Contact forces on a line: energy bounds for AAB, ABB and AABB with masses 4 : 1

Particles on a continuous line, at zero total momentum, have H = Σpᵢ²/2mᵢ − Σgᵢⱼ δ(xᵢ − xⱼ), with ħ = 1, masses m_A = 4 and m_B = 1, and couplings g_AA = 0, g_AB = 4 and g_BB = 1. Like particles are bosons. Bound the bottom E of the spectrum of AAB, ABB and AABB, and test its stability.

Bounds given as decimals are rounded outwards (lower ones down, upper ones up), and decimal values of ε down. Percentages come from the printed numbers.

Pairs. If the kinetic energy is shared out as Σaᵢⱼpᵢⱼ², with pᵢⱼ conjugate to xᵢ − xⱼ, each attractive pair contributes at least −g²/4a. With μ the reduced mass, the naive a = 1/[2μ(N − 1)], for N particles, drops the pairs' overall motion, and Hall and Post's a = (mᵢ + mⱼ)/(2μΣm) does not. Their optimized version also mixes spectators' momenta into each pᵢⱼ (particles are numbered alphabetically). Percentages are gaps to the best upper bound, relative to its size.
For AAB, the attractive pairs AB get a = 5/16 and E ≥ 2 × (−64/5) = −128/5 (74%), or a = 25/72 and E ≥ 2 × (−288/25) = −576/25 (57%). With p₁₃ = (p₁ − p₃)/2 + (1/1202)p₂, the shares can be a = 0.4994, rounded down, and E ≥ −16.02 (8.9%).
For ABB, the attractive pairs AB and BB get a = (5/16, 1/2) and E ≥ 2 × (−64/5) − 1/2 = −261/10 (77%), or a = (25/48, 1/3) and E ≥ 2 × (−192/25) − 3/4 ≥ −16.11 (9.4%). With p₁₂ = (p₁ − p₂)/2 + (7/20)p₃ and p₂₃ = (p₂ − p₃)/2, the shares can be a = (0.5671, 0.1805), rounded down, and E ≥ −15.50 (5.2%).
For AABB, the attractive pairs AB and BB get a = (5/24, 1/3) and E ≥ 4 × (−96/5) − 3/4 = −1551/20 (116%), or a = (5/16, 1/5) and E ≥ 4 × (−64/5) − 5/4 = −1049/20 (46%). With p₁₃ = (p₁ − p₃)/2 + (5/46)p₂ + (43/184)p₄ and p₃₄ = (p₃ − p₄)/2, the shares can be a = (0.40816, 0.12112), rounded down, and E ≥ −41.27 (15%).

Orderings. Cut space into the orderings of the particles, and split each contact's g into shares y and y′ for the two orderings that meet there. In one ordering, give the particles numbers u that step up by y from left to right. Completing the squares |∂ᵢΨ + 2mᵢuᵢΨ|², with Σmu shifted to 0, absorbs those shares and leaves the energy ε = −2[Σmu² − (Σmu)²/Σm], so E ≥ min ε. One choice is y = g/2. Another is Barta's, 2mᵢuᵢ = −∂ᵢ ln ψ for ψ = exp(−Σκᵢⱼ|xᵢ − xⱼ|) with κ = μg, and then ε is ψ's local energy. Mirror images are counted together.
For AAB, κ = 0 (AA) and 16/5 (AB).
ordering | ε for y = g/2 | 2mu from ψ | its ε
AAB | −64/9 | −16/5, −16/5, 32/5 | −576/25
ABA | −64 | −16/5, 0, 16/5 | −64/25
Halving is limited by ABA, where u = (0, 2, 4) and E ≥ −2[68 − 18²/9] = −64 (335%). Barta's choice is limited by AAB, and gives E ≥ −576/25 (57%).
For ABB, κ = 16/5 (AB) and 1/2 (BB).
ordering | ε for y = g/2 | 2mu from ψ | its ε
ABB | −55/4 | −32/5, 27/10, 37/10 | −15.61
BAB | −16 | −37/10, 0, 37/10 | −13.69
Halving is limited by BAB, where u = (0, 2, 4) and E ≥ −2[32 − 12²/6] = −16 (8.6%). Barta's choice is limited by ABB, and gives E ≥ −15.61 (6.0%).
For AABB, κ = 0 (AA), 16/5 (AB) and 1/2 (BB).
ordering | ε for y = g/2 | 2mu from ψ | its ε
AABB | −329/20 | −32/5, −32/5, 59/10, 69/10 | −1029/20
ABAB | −464/5 | −32/5, −1/2, 0, 69/10 | −581/20
ABBA | −325/4 | −32/5, −1/2, 1/2, 32/5 | −10.49
BAAB | −16 | −69/10, 0, 0, 69/10 | −47.61
Halving is limited by ABAB, where u = (0, 2, 4, 6) and E ≥ −2[104 − 24²/10] = −464/5 (159%). Barta's choice is limited by AABB, and gives E ≥ −1029/20 (43%).

Best shares. Maximizing min ε, with y + y′ ≥ g at each contact, is a convex problem, whose solution is rounded here. The last column compares its multipliers with the orderings' probabilities in the best one-term trial state, each rounded so that they add up to 1. For AAB:
ordering | y | ε | probability
AAB | 0, 3 | −16.00 | 0.750 / 0.632
ABA | 1, 1 | −16.00 | 0.250 / 0.368
So E ≥ −16.00 (8.8%, 0.05 s).
For ABB:
ordering | y | ε | probability
ABB | 2.081, 0.5 | −14.74 | 0.553 / 0.540
BAB | 1.919, 1.919 | −14.74 | 0.447 / 0.460
So E ≥ −14.74, and with six decimals in y, E ≥ −14.7354 (0.056%, 0.01 s).
For AABB:
ordering | y | ε | probability
AABB | 0, 3.14, 0.5 | −37.03 | 0.322 / 0.265
ABAB | 0.96, 0.86, 2.73 | −37.04 | 0.321 / 0.361
ABBA | 1.27, 0.5, 1.27 | −37.22 | 0.087 / 0.137
BAAB | 3.04, 0, 3.04 | −36.97 | 0.270 / 0.237
So E ≥ −37.22, and with six decimals in y, E ≥ −37.03 (3.3%, 0.03 s).

Upper bounds. The state exp(−Σ c × gap between neighbours) is continuous if each rate c depends only on the two groups that the gap separates, and an ordering then has weight Π1/c, as does its mirror image.
For AAB, ψ has c = 16/5 (A|AB) and 32/5 (B|AA), and the weighted mean of its ε gives E ≤ −64/5. Rates (4.9, 5.7) give −14.40, and a sum of six such terms gives −14.71 (0.2 s).
For ABB, ψ has c = 32/5 (A|BB) and 37/10 (B|AB), and the weighted mean of its unrounded ε gives E ≤ −14.71. Rates (6.3, 3.7) give −14.7237, and a sum of six such terms gives −14.7271 (0.08 s).
For AABB, ψ has c = 32/5 (A|ABB), 69/10 (B|AAB), 64/5 (AA|BB) and 69/10 (AB|AB), and the weighted mean of its unrounded ε gives E ≤ −33.25. Rates (8.4, 6.4, 12, 8.8) give −35.36, and a sum of six such terms gives −35.86 (2.5 s).

Result. The same method bounds the fragments, whose energies are the break-up thresholds. For AAB, −16.00 ≤ E ≤ −14.71. The thresholds obey E(AB) ≥ −32/5 and E(AA) ≥ 0, so AAB is stable by at least 8.3. For ABB, −14.7354 ≤ E ≤ −14.7271. The thresholds obey E(AB) ≥ −32/5 and E(BB) ≥ −1/4, so ABB is stable by at least 8.3. For AABB, −37.03 ≤ E ≤ −35.86. The thresholds obey E(AAB) ≥ −16.00, E(ABB) ≥ −14.74, E(AB) + E(AB) ≥ −12.80 and E(BB) + E(AA) ≥ −0.25, so AABB is stable by at least 19.